Six neutrons in the 0j15/2 shell with a delta force: bounds on the lowest I = 0 level

Six neutrons occupy one j = 15/2 orbit, a finite basis of 16 states. In MeV,
H = −2 n₀ − 0.49 n₂ − 0.27 n₄ − 0.18 n₆ − 0.13 n₈ − 0.09 n₁₀ − 0.06 n₁₂ − 0.04 n₁₄,
where n_J counts the pairs of angular momentum J = 0, 2, …, 14. The pair energies are those of an attractive contact force, scaled and rounded. Bound E, the lowest of the six levels with total spin I = 0.

Bounds are rounded outwards (lower ones down, upper ones up), and the certificate's collected terms down. Gaps and percentages come from the printed numbers.

⟨H⟩ depends only on the mean n_J ≥ 0, so minimizing it under any conditions that every state obeys bounds E from below. There are 6·5/2 = 15 pairs, so E ≥ 15·(−2) = −30. Written as a sum over pairs, I² fixes X = 6 n₂ + 20 n₄ + 42 n₆ + 72 n₈ + 110 n₁₀ + 156 n₁₂ + 210 n₁₄ at I(I + 1) + 6·4·j(j + 1) = 1530. These sum rules give −15.7200, at n₀ = 54/7 and n₁₄ = 51/7.

The square of the rank-k multipole operator (k = 2, …, 15) can't be negative. Recoupled into pairs, it is G_k = 6 + 2 Σ R_k(J) n_J ≥ 0, with R_k(J) = −16{15/2 15/2 J; 15/2 15/2 k} (a 6j symbol). With v particles unpaired (the seniority), the quasi-spin Casimir gives n₀ = (6 − v)(12 − v)/32. The levels divide into 1 with v = 0, 2 with v = 4 and 3 with v = 6, so n₀ ≤ 9/4.

Of these 15 inequalities the minimum violates eight. Each step imposes the violated one that raises the bound most. Only the closest runners-up are named, and bounds come from the unrounded minima.
1. G₁₅ ≈ 6 − 2 n₀ − 1.3725 n₂ − 0.5635 n₄ − 0.1342 n₆ − 0.0175 n₈ − 0.0011 n₁₀ − 3×10⁻⁵ n₁₂ − 2×10⁻⁷ n₁₄ is −9.43 there. Imposing G₁₅ ≥ 0 gives E ≥ −7.0097, at n₀ ≈ 2.94, n₈ ≈ 7.27 and n₁₄ ≈ 4.79. In its place, n₀ ≤ 9/4 would give −7.5413, G₇ (which was −12) would give −8.5959 and G₃ (which was −14) would give −9.0101.
2. Imposing n₀ ≤ 9/4 gives E ≥ −6.1014, at n₀ = 9/4, n₂ ≈ 0.482, n₆ ≈ 6.24 and n₁₄ ≈ 6.02. In its place, G₁₃ (which was −3.5) would give −6.7055, G₁₁ (which was −1.3) would give −6.9010 and G₅ (which was −8.0) would give −6.9619.
3. G₁₃ ≈ 6 − 2 n₀ + 0.4471 n₂ + 0.474 n₄ − 0.7567 n₆ − 0.5047 n₈ − 0.0927 n₁₀ − 0.0054 n₁₂ − 0.0001 n₁₄ is −3.01 there. Imposing G₁₃ ≥ 0 gives E ≥ −6.0320, at n₀ = 9/4, n₂ ≈ 0.138, n₄ ≈ 2.17, n₈ ≈ 5.13 and n₁₄ ≈ 5.32. In its place, G₇ (which was −4.4) would give −6.0799.
4. G₅ = 6 − (25194 n₀ + 9386 n₂ − 8758 n₄ − 7462 n₆ + 6738 n₈ + 4914 n₁₀ − 9438 n₁₂ + 11154 n₁₄)/12597 is −4.55 there. Imposing G₅ ≥ 0 gives E ≥ −6.0124, at n₀ = 9/4, n₄ ≈ 2.20, n₆ ≈ 1.61, n₈ ≈ 2.61, n₁₂ ≈ 1.85 and n₁₄ ≈ 4.49. In its place, G₁₁ (which was −1.0) would give −6.0124.
Now all 15 hold. For a certificate, subtract the conditions with rounded multipliers, collect terms, and give all 15 pairs the lowest coefficient:
H ≥ H − 0.27506 G₁₅ − 1.2333 (9/4 − n₀) − 0.031604 G₁₃ − 0.0048559 G₅ − 0.00051407 (X − 1530)
≥ −3.857518 − 0.143661 n₀ − 0.126062 n₂ − 0.143652 n₄ − 0.143653 n₆ − 0.143653 n₈ − 0.141412 n₁₀ − 0.143653 n₁₂ − 0.143653 n₁₄
≥ −3.857518 − 15·0.143661 ≥ −6.0125. The unrounded certificate, which isn't printed, proves the stronger −6.0124.
Leaving out one group at a time, the linear program falls to −7.5413 without the odd-rank G_k, and can spare seniority or the even-rank G_k.

Trial states in this sector bound E from above. The one of seniority 0, with n_J ≈ 2.25, 0.54, 0.96, 1.39, 1.82, 2.25, 2.68, 3.11, gives E ≤ −5.9978. One of greatest G₂, with n_J ≈ 1.24, 0.40, 2.92, 1.84, 1.99, 0.58, 1.49, 4.53, gives E ≤ −4.3746. The best I = 0 vector in 338 determinants (10 ms), with n_J ≈ 2.25, 0.53, 0.97, 1.40, 1.82, 2.24, 2.67, 3.12, gives E ≤ −5.9979. The best vector's excess of 0.0146 MeV over −6.0125 comes from the certificate's terms (multiplier times value in the unrounded state), led by 0.017599·0.531 for n₂ (64%) and 0.002249·2.24 for n₁₀ (35%).

For O of the form a†a†a† (T1) or a†a†a (T2), the three-body terms of O†O + OO† ≥ 0 cancel, which leaves 40 matrix conditions on the n_J, of size ≤ 8. Step 4 violates 19, above all T2 at rank 7/2. That one implies −57 n₀ + 77 n₂ + 68 n₄ − 22 n₆ + 16 n₈ + 94 n₁₀ − n₁₂ − 29 n₁₄ ≥ 0, where step 4 has −104, and this cut alone gives −6.0083. With all 40, a minimum (uncertified) has n_J ≈ 2.25, 0.53, 0.98, 1.40, 1.83, 2.23, 2.67, 3.12.
conditions | E ≥ | gap | time
sum rules | −15.7200 | 243% | <1 ms
linear program | −6.0124 | 0.36% | 2 ms
+ T1 | −6.0118 | 0.35% | 30 ms
+ T2 | −5.9980 | 0.0025% | 80 ms
Gaps to the upper bound are shares of the 4.0004 MeV of binding below −1.9975, the mean energy of all states. So −5.9980 ≤ E ≤ −5.9979 MeV, with the lower bound from the T2 row, whose own certificate isn't printed.

Nearby spins have these numbers of levels, two lower bounds and upper bound.
I | levels | linear program | + T1, T2 | E ≤
0 | 6 | −6.02 | −6.00 | −5.99
1 | 2 | −3.01 | −2.73 | −2.09
2 | 11 | −4.69 | −4.54 | −4.49
3 | 9 | −3.69 | −3.44 | −3.09
4 | 17 | −4.67 | −4.52 | −4.26
5 | 13 | −3.66 | −3.41 | −3.10
6 | 22 | −4.63 | −4.48 | −4.17
7 | 17 | −3.61 | −3.37 | −3.04
The ground state lies at or below −5.99. Run on all 30 possible spins, listed or not, the linear program proves that it has I = 0, the least bound among the rest being −4.69 at I = 2.